Temple and Schur bounds for Cu₄Ni as a centred tetrahedron

Sites 1, 2, 3, 4 are Cu²⁺ (s = 1/2); site 5 is Ni²⁺ (s = 1). H = Σ J Sᵢ·Sⱼ over 10 bonds (model values, cm⁻¹):
J = 70 on 1–3, 3–4
J = 60 on 1–2, 1–4, 2–3, 2–4
J = 24 on 1–5
J = 20 on 2–5, 3–5, 4–5
Bound E(S), the lowest energy of total spin S, and find the ground state's spin.

Bounds are rounded outwards (lower ones down, upper ones up), and the squared elements w and the terms of Schur's sum are rounded up. Errors and differences come from the printed numbers.

With S(…) summing spins, H is H₀ = 60 S₁·S₄ + 70 S(1,4)·S₃ + 60 S(1,3,4)·S₂ + 20 S(1,2,3,4)·S₅ plus V = 4 S₁·S₅. If S(1,4), S(1,3,4) and S(1,2,3,4) have spins a, b and c, H₀ has Kambe's levels ε = −5 a(a+1) + 5 b(b+1) + 20 c(c+1) + 10 S(S+1) − 113.75. Also 4 S₁·S₅ ≥ −4×(1/2)×(1 + 1) = −4.

By Weyl, a sector's nth level is at least its nth ε − 4; ρ is this bound for n = 2. Its first Kambe state has ⟨H⟩ = η ≥ E, where each bond of V adds J × projection factors × the dot product of the groups it joins. V's squared elements w to other states follow from 6j symbols, and only nonzero ones are listed. Temple gives E ≥ η − Σw/(ρ − η) if η < ρ. The Schur complement gives E ≥ L if L < ρ and Σ w/(ε − 4 − L) ≤ η − L.

S = 1, 6 multiplets: (a, b, c) = (1, 1/2, 0) at ε = −100, (0, 1/2, 0) at −90, (1, 1/2, 1) at −60, (0, 1/2, 1) at −50, …
  η = −100 + 0 = −100, and ρ = −94.
  To (1, 1/2, 1) at −60: w = 4²×2/9 < 3.5556
  To (0, 1/2, 1) at −50: w = 4²×1/6 < 2.6667
  To (1, 3/2, 1) at −45: w = 4²×1/9 < 1.7778
  Temple: E ≥ −100 − 8.0001/6 ≥ −101.334.
  Schur: L = −100.1908 works, as 3.5556/36.1908 + 2.6667/46.1908 + 1.7778/51.1908 ≤ 0.09825 + 0.05774 + 0.03473 = 0.19072 ≤ 0.1908.

S = 0, 3 multiplets: (a, b, c) = (1, 1/2, 1) at ε = −80, (0, 1/2, 1) at −70, (1, 3/2, 1) at −65.
  η = −80 + 4×(1/3)×(−2) = −248/3, between −82.6667 and −82.6666, and ρ = −74.
  To (0, 1/2, 1) at −70: w = 4²×1/3 < 5.334
  To (1, 3/2, 1) at −65: w = 4²×1/18 < 0.8889
  Temple: E ≥ −82.6667 − 6.2229/8.6666 ≥ −83.385.
  Schur: L = −83.303 works, as 5.334/9.303 + 0.8889/14.303 ≤ 0.5734 + 0.0622 = 0.6356 ≤ 0.6363.

Diagonalization certifies −100.181904 ≤ E(1) ≤ −100.181903. Errors from that upper end, relative to η − E ≈ −100 + 100.181903 = 0.181903, with Schur and Ritz keeping the lowest Kambe states exactly:
  Weyl: ≥ −104 (2099%)
  Temple: ≥ −101.334 (633%)
  1 state: ≥ −100.1908 (4.9%), ≤ −100 (100%)
  2 states: ≥ −100.1908 (4.9%), ≤ −100.000 (100%)
  3 states: ≥ −100.1870 (2.8%), ≤ −100.092 (49%)
  5 states: ≥ −100.181904 (<0.01%), ≤ −100.181902 (<0.01%)
With the true second level, about −90.2175, in place of ρ, Temple's formula would give −100 − 8.0001/9.7825 ≈ −100.818, an error of 350%.

For other spins Weyl gives E(2) ≥ −24 from (1, 1/2, 1), E(3) ≥ 131 from (1, 3/2, 2). So S = 1 is lowest, by between −83.303 + 100.181903 = 16.878903 and −82.6666 + 100.181904 = 17.515304 cm⁻¹.